A sum of squares for a multi-spin Ising model in a transverse field on a star with four arms

Each site has a spin ½ with Pauli matrices X, Y, Z, and a string is a product of these. Enclose the lowest eigenvalue E₀ of
  (a) H = Z₁Z₃Z₄ + Z₁Z₄Z₅ + Z₁Z₂Z₃ + Z₁Z₂Z₅ + 3Z₁Z₃Z₅ + 3Z₁Z₂Z₄ − 2X₁ − 2X₂ − 2X₃ − 2X₄ − 2X₅
  (b) H = Z₁Z₃Z₄ + Z₁Z₄Z₅ + Z₁Z₂Z₃ + Z₁Z₂Z₅ + Z₁Z₃Z₅ + Z₁Z₂Z₄ − 2X₁ − 4X₂ − 4X₃ − 4X₄ − 4X₅

Bounds are rounded outwards (lower ones down, upper ones up). Unless stated otherwise, percentages come from the rounded numbers as printed.

(a) Giving each term its own lowest eigenvalue, E₀ ≥ −20. The aim is to write the energy as a constant plus squares A†A, whose means cannot be negative. H is unchanged by the site permutations (2 3 4 5) and (2 4). Average the ground state over the group that these generate, and write ≃ between operators that then have equal means. Then H ≃ 4Z₁Z₂Z₃ + 6Z₁Z₂Z₄ − 2X₁ − 8X₂. In A†A, two strings with real coefficients leave a cross term only if they commute, and a relative factor i reverses that. Take
  A₁ = 10 + Z₁Z₂Z₃ + 4Z₁Z₃Z₅ − 8X₃ + 2iZ₁Y₃Z₄ − 2iY₁Z₂Z₅ − Z₂Z₃ − Z₃Z₄ + Z₂Z₅
    A₁†A₁ = 192 + 28Z₁Z₂Z₃ + 82Z₁Z₃Z₅ − 160X₃ − 20Z₂Z₃ − 20Z₃Z₄ + 28Z₂Z₅ + 4Z₂X₃Z₄ − 4X₁Z₃Z₅ − 2Z₁ − 2Z₁Z₂Z₄ + 16X₃Z₄Z₅ − 16X₁Z₂Z₃ − 8Z₁Z₂Z₅ − 8Z₁Z₄Z₅ + 32Z₁Z₃Z₄ − 16Z₂X₃Z₅ − 4Z₁Z₂X₃Z₄ − 4Z₁X₃ + 2Z₂Z₄ − 2Z₃Z₅ − 2Z₂Z₃Z₄Z₅ ≃ 192 + 44Z₁Z₂Z₃ + 80Z₁Z₂Z₄ − 160X₂ − 12Z₂Z₃ + 4Z₂X₃Z₄ − 4X₁Z₂Z₄ − 2Z₁ − 16X₁Z₂Z₃ − 4Z₁Z₂X₃Z₄ − 4Z₁X₂ − 2Z₂Z₃Z₄Z₅
  A₂ = 4 + 8Z₁Z₂Z₄ + iY₁ + iZ₁Z₂Y₃ − 5iY₁Z₂Z₄ + iZ₁Y₃Z₄ + 2iY₁Z₄Z₅ + 2Z₂Z₃ + 2Z₃Z₄ + Z₂Z₃Z₄Z₅
    A₂†A₂ = 121 + 64Z₁Z₂Z₄ + 16Z₂Z₃ + 16Z₃Z₄ + 8Z₂Z₃Z₄Z₅ + 16X₁Z₂Z₄ − 80X₁ + 32X₁Z₂Z₅ + 32Z₁Z₃Z₄ + 32Z₁Z₂Z₃ + 16Z₁Z₃Z₅ + 8Z₄Z₅ + 8Z₁X₃ + 8Z₁Z₂X₃Z₄ + 2Z₁X₃Z₄Z₅ − 16Z₂Z₅ + 2Z₁Z₂X₃Z₅ ≃ 121 + 80Z₁Z₂Z₄ + 24Z₂Z₃ + 8Z₂Z₃Z₄Z₅ + 16X₁Z₂Z₄ − 80X₁ + 32X₁Z₂Z₃ + 64Z₁Z₂Z₃ + 8Z₁X₂ + 8Z₁Z₂X₃Z₄ + 4Z₁Z₂Z₃X₄
Let W = 2A₁†A₁ + A₂†A₂, and compare it with the energy term by term:
operator | coefficient in W | in 40H
Z₁Z₂Z₃ | 2·44 + 64 = 152 | 160
Z₁Z₂Z₄ | 2·80 + 80 = 240 | 240
X₁ | −80 | −80
X₂ | 2·(−160) = −320 | −320
Z₂Z₃ | 2·(−12) + 24 = 0 | 0
Z₂X₃Z₄ | 2·4 = 8 | 0
X₁Z₂Z₄ | 2·(−4) + 16 = 8 | 0
Z₁ | 2·(−2) = −4 | 0
X₁Z₂Z₃ | 2·(−16) + 32 = 0 | 0
Z₁Z₂X₃Z₄ | 2·(−4) + 8 = 0 | 0
Z₁X₂ | 2·(−4) + 8 = 0 | 0
Z₂Z₃Z₄Z₅ | 2·(−2) + 8 = 4 | 0
Z₁Z₂Z₃X₄ | 4 | 0
1 | 2·192 + 121 = 505 | 0
So 40H ≃ W − 505 + 8Z₁Z₂Z₃ − 8Z₂X₃Z₄ − 8X₁Z₂Z₄ + 4Z₁ − 4Z₂Z₃Z₄Z₅ − 4Z₁Z₂Z₃X₄. As ⟨W⟩ ≥ 0 and no string's mean exceeds 1 in size, E₀ ≥ (−505 − 8 − 8 − 8 − 4 − 4 − 4)/40 = −13.525.

For an upper bound, take these blocks side by side (unnormalized, with Z = 1 on ↑):
  |↑↑⟩ + |↑↓⟩ + 2|↓↑⟩ + 7|↓↓⟩ on sites 1 and 4, with ⟨X₁⟩ = 18/55, ⟨Z₁⟩ = −51/55, ⟨X₄⟩ = 6/11, ⟨Z₁Z₄⟩ = 9/11
  |↑⟩ + 4|↓⟩ on site 2, with ⟨X₂⟩ = 8/17, ⟨Z₂⟩ = −15/17
  |↑↑⟩ + 2|↑↓⟩ + 2|↓↑⟩ + 7|↓↓⟩ on sites 3 and 5, with ⟨X₃⟩ = ⟨X₅⟩ = 16/29, ⟨Z₃⟩ = ⟨Z₅⟩ = −24/29, ⟨Z₃Z₅⟩ = 21/29
A term's mean is the product of its parts' means in the blocks. This gives ⟨H⟩ = (9/11)·(−24/29) + (9/11)·(−24/29) + (−51/55)·(−15/17)·(−24/29) + (−51/55)·(−15/17)·(−24/29) + 3·(−51/55)·(21/29) + 3·(9/11)·(−15/17) − 2·(18/55) − 2·(8/17) − 2·(16/29) − 2·(6/11) − 2·(16/29) ≤ −11.7821.

Hence −13.525 ≤ E₀ ≤ −11.7821, a gap of 15% of the trial energy's depth below the spectrum's mean (at 0). Numerically (uncertified) E₀ ≈ −12.4673, so the lower bound has 61% of the slack. Of the unrounded lower bound's slack in the ground state, in shares rounded to add up, the squares in turn hold 22%, 20%, and the leftover terms 58%.

(b) Term by term, E₀ ≥ −24. H is unchanged by the site permutations (2 3 4 5) and (2 3). Average the ground state over the group that these generate, and write ≃ between operators that then have equal means. Then H ≃ 6Z₁Z₂Z₃ − 2X₁ − 16X₂. Take
  A₁ = 10 + 3Z₁Z₂Z₄ − X₁ − 8X₂
    A₁² = 174 + 60Z₁Z₂Z₄ − 20X₁ − 160X₂ + 16X₁X₂ ≃ 174 + 60Z₁Z₂Z₃ − 20X₁ − 160X₂ + 16X₁X₂
Let W = A₁²:
operator | in W | in 10H
Z₁Z₂Z₃ | 60 | 60
X₁ | −20 | −20
X₂ | −160 | −160
X₁X₂ | 16 | 0
1 | 174 | 0
So 10H ≃ W − 174 − 16X₁X₂. Thus E₀ ≥ (−174 − 16)/10 = −19.

For an upper bound, take the state with X₁ = X₂ = X₃ = X₄ = X₅ = 1. Only products of the fixed strings have nonzero means, so ⟨Z₁Z₃Z₄⟩ = ⟨Z₁Z₄Z₅⟩ = ⟨Z₁Z₂Z₃⟩ = ⟨Z₁Z₂Z₅⟩ = ⟨Z₁Z₃Z₅⟩ = ⟨Z₁Z₂Z₄⟩ = 0. This gives ⟨H⟩ = −2 − 4 − 4 − 4 − 4 = −18.

Hence −19 ≤ E₀ ≤ −18, a gap of 5.6% of the trial energy's depth below the spectrum's mean (at 0). Numerically E₀ ≈ −18.3150, so the lower bound has 69% of the slack.